Masses 1, 1, 1 and 10 with charges 1, 2, 2 and 1 in a 3D trap, at coupling 0.2

In the 3D continuum (ħ = 1), with no exchange symmetry imposed,
H = p₁²/2 + p₂²/2 + p₃²/2 + p₄²/20 + r₁²/2 + r₂² + r₃² + r₄²/2 + 0.4/r₁₂ + 0.4/r₁₃ + 0.2/r₁₄ + 0.8/r₂₃ + 0.4/r₂₄ + 0.4/r₃₄.
Bound the lowest energy E.

Final and intermediate bounds are rounded outwards (lower ones down, upper ones up), with their coefficients rounded in the safe direction. Gaps come from the printed bounds.

1. No repulsion. Dropping the positive repulsion leaves independent oscillators, so E ≥ (3/2)(1 + √2 + √2 + √10/10) ≥ 6.216.

2. Tangents. By convexity in r², g/r ≥ 3g/(2d) − gr²/(2d³):
d = 1.7: 0.4/r₁₂ ≥ 0.3529 − 0.082r₁₂²/2
d = 1.7: 0.4/r₁₃ ≥ 0.3529 − 0.082r₁₃²/2
d = 1.5: 0.2/r₁₄ ≥ 0.2 − 0.060r₁₄²/2
d = 1.6: 0.8/r₂₃ ≥ 0.75 − 0.196r₂₃²/2
d = 1.4: 0.4/r₂₄ ≥ 0.4285 − 0.146r₂₄²/2
d = 1.4: 0.4/r₃₄ ≥ 0.4285 − 0.146r₃₄²/2
The potential is then at least 2.5128 + Σ Kᵢⱼrᵢ·rⱼ/2, with K = [0.776, 0.082, 0.082, 0.06; 0.082, 1.576, 0.196, 0.146; 0.082, 0.196, 1.576, 0.146; 0.06, 0.146, 0.146, 0.648].

3. A sum of squares. For symmetric B and the mass matrix M, Σ ‖(∇ⱼ + (Br)ⱼ)ψ‖²/(2mⱼ) ≥ 0 says that the kinetic energy plus r·BM⁻¹Br/2 is at least (3/2)Σ Bᵢᵢ/mᵢ. B = [0.87, 0.04, 0.04, 0.05; 0.04, 1.24, 0.08, 0.09; 0.04, 0.08, 1.24, 0.09; 0.05, 0.09, 0.09, 2.47] leaves
K − BM⁻¹B = [0.01565, −0.00605, −0.00605, −0.00305; −0.00605, 0.02959, −0.00481, 0.00297; −0.00605, −0.00481, 0.02959, 0.00297; −0.00305, 0.00297, 0.00297, 0.01921],
which is diagonally dominant, hence nonnegative. Dropping it, E ≥ 2.5128 + (3/2)(0.87 + 1.24 + 1.24 + 2.47/10) ≥ 7.908.

4. A Gaussian trial state. In exp(−r·Cr/20), ⟨pᵢ²⟩ = 0.15Cᵢᵢ, and each Cartesian component has the covariance 5C⁻¹. A component of rᵢⱼ has the variance σ² = 5(C⁻¹ᵢᵢ + C⁻¹ⱼⱼ − 2C⁻¹ᵢⱼ), and ⟨1/rᵢⱼ⟩ = √(2/π)/σ. Take C = [9, 0, 0, 1; 0, 12, 1, 1; 0, 1, 12, 1; 1, 1, 1, 23], whose leading minors are 9, 108, 1287, 29260, with C⁻¹ = [3267, 11, 11, −143; 11, 2463, −197, −99; 11, −197, 2463, −99; −143, −99, −99, 1287]/29260.
Kinetic energy: 0.075(9 + 12 + 12 + 23/10) = 2.6475
Trap: (15/2)(3267 + 2·2463 + 2·2463 + 1287)/29260 ≤ 3.6926
Repulsion: √(11704/π)·(0.4/√5708 + 0.4/√5708 + 0.2/√4840 + 0.8/√5320 + 0.4/√3948 + 0.4/√3948) ≤ 2.2684
So E ≤ 2.6475 + 3.6926 + 2.2684 ≤ 8.609.

Result: 7.908 ≤ E ≤ 8.609. The gap is 29.3% of the trial energy's rise above step 1, 2.393.

Second case. With no exchange symmetry imposed,
H = p₁²/2 + p₂²/2 + p₃²/2 + p₄²/20 + r₁²/2 + r₂² + r₃² + r₄²/2 + 1/r₁₂ + 1/r₁₃ + 0.5/r₁₄ + 2/r₂₃ + 1/r₂₄ + 1/r₃₄.

1. No repulsion. As in the last case.

2. Tangents. By convexity in r², g/r ≥ 3g/(2d) − gr²/(2d³):
d = 2: 1/r₁₂ ≥ 0.75 − 0.125r₁₂²/2
d = 2: 1/r₁₃ ≥ 0.75 − 0.125r₁₃²/2
d = 1.7: 0.5/r₁₄ ≥ 0.4411 − 0.102r₁₄²/2
d = 1.8: 2/r₂₃ ≥ 1.6666 − 0.343r₂₃²/2
d = 1.6: 1/r₂₄ ≥ 0.9375 − 0.245r₂₄²/2
d = 1.6: 1/r₃₄ ≥ 0.9375 − 0.245r₃₄²/2
The potential is then at least 5.4827 + Σ Kᵢⱼrᵢ·rⱼ/2, with K = [0.648, 0.125, 0.125, 0.102; 0.125, 1.287, 0.343, 0.245; 0.125, 0.343, 1.287, 0.245; 0.102, 0.245, 0.245, 0.408].

3. A sum of squares. B = [0.79, 0.06, 0.06, 0.08; 0.06, 1.11, 0.15, 0.17; 0.06, 0.15, 1.11, 0.17; 0.08, 0.17, 0.17, 1.81] leaves
K − BM⁻¹B = [0.01606, 0.00064, 0.00064, 0.00392; 0.00064, 0.02591, 0.00351, −0.00477; 0.00064, 0.00351, 0.02591, −0.00477; 0.00392, −0.00477, −0.00477, 0.01619],
which is diagonally dominant, hence nonnegative. Dropping it, E ≥ 5.4827 + (3/2)(0.79 + 1.11 + 1.11 + 1.81/10) ≥ 10.269.

4. A Gaussian trial state. Take C = [7, 1, 1, 1; 1, 10, 2, 2; 1, 2, 10, 2; 1, 2, 2, 15], whose leading minors are 7, 69, 656, 9360, with C⁻¹ = [1376, −104, −104, −64; −104, 1001, −169, −104; −104, −169, 1001, −104; −64, −104, −104, 656]/9360.
Kinetic energy: 0.075(7 + 10 + 10 + 15/10) = 2.1375
Trap: (15/2)(1376 + 2·1001 + 2·1001 + 656)/9360 ≤ 4.8366
Repulsion: √(3744/π)·(1/√2585 + 1/√2585 + 0.5/√2160 + 2/√2340 + 1/√1865 + 1/√1865) ≤ 4.7555
So E ≤ 2.1375 + 4.8366 + 4.7555 ≤ 11.730.

Result: 10.269 ≤ E ≤ 11.730. The gap is 26.5% of the trial energy's rise above step 1, 5.514.

Third case. With no exchange symmetry imposed,
H = p₁²/2 + p₂²/2 + p₃²/2 + p₄²/20 + r₁²/2 + r₂² + r₃² + r₄²/2 + 2/r₁₂ + 2/r₁₃ + 1/r₁₄ + 4/r₂₃ + 2/r₂₄ + 2/r₃₄.

1. No repulsion. Dropping the positive repulsion leaves independent oscillators, so E ≥ (3/2)(1 + √2 + √2 + √10/10) ≥ 6.21.

2. Tangents. By convexity in r², g/r ≥ 3g/(2d) − gr²/(2d³):
d = 2.1: 2/r₁₂ ≥ 1.428 − 0.216r₁₂²/2
d = 2: 2/r₁₃ ≥ 1.5 − 0.25r₁₃²/2
d = 2: 1/r₁₄ ≥ 0.75 − 0.125r₁₄²/2
d = 2: 4/r₂₃ ≥ 3 − 0.5r₂₃²/2
d = 2: 2/r₂₄ ≥ 1.5 − 0.25r₂₄²/2
d = 2: 2/r₃₄ ≥ 1.5 − 0.25r₃₄²/2
The potential is then at least 9.678 + Σ Kᵢⱼrᵢ·rⱼ/2, with K = [0.409, 0.216, 0.25, 0.125; 0.216, 1.034, 0.5, 0.25; 0.25, 0.5, 1, 0.25; 0.125, 0.25, 0.25, 0.375].

3. A sum of squares. B = [0.6, 0.11, 0.14, 0.1; 0.11, 0.97, 0.25, 0.17; 0.14, 0.25, 0.95, 0.17; 0.1, 0.17, 0.17, 1.72] leaves
K − BM⁻¹B = [0.0163, 0.0066, 0.0038, 0.0053; 0.0066, 0.01561, 0.00171, 0.00236; 0.0038, 0.00171, 0.01251, 0.00276; 0.0053, 0.00236, 0.00276, 0.01136],
which is diagonally dominant, hence nonnegative. Dropping it, E ≥ 9.678 + (3/2)(0.6 + 0.97 + 0.95 + 1.72/10) ≥ 13.71.

4. A Gaussian trial state. Take C = [6, 1, 1, 1; 1, 9, 3, 2; 1, 3, 9, 2; 1, 2, 2, 11], whose leading minors are 6, 53, 420, 4308, with C⁻¹ = [744, −54, −54, −48; −54, 554, −164, −66; −54, −164, 554, −66; −48, −66, −66, 420]/4308.
Kinetic energy: 0.075(6 + 9 + 9 + 11/10) ≤ 1.883
Trap: (15/2)(744 + 2·554 + 2·554 + 420)/4308 ≤ 5.885
Repulsion: √(1723.2/π)·(2/√1406 + 2/√1406 + 1/√1260 + 4/√1436 + 2/√1106 + 2/√1106) ≤ 8.448
So E ≤ 1.883 + 5.885 + 8.448 ≤ 16.22.

Result: 13.71 ≤ E ≤ 16.22. The gap is 25.1% of the trial energy's rise above step 1, 10.01.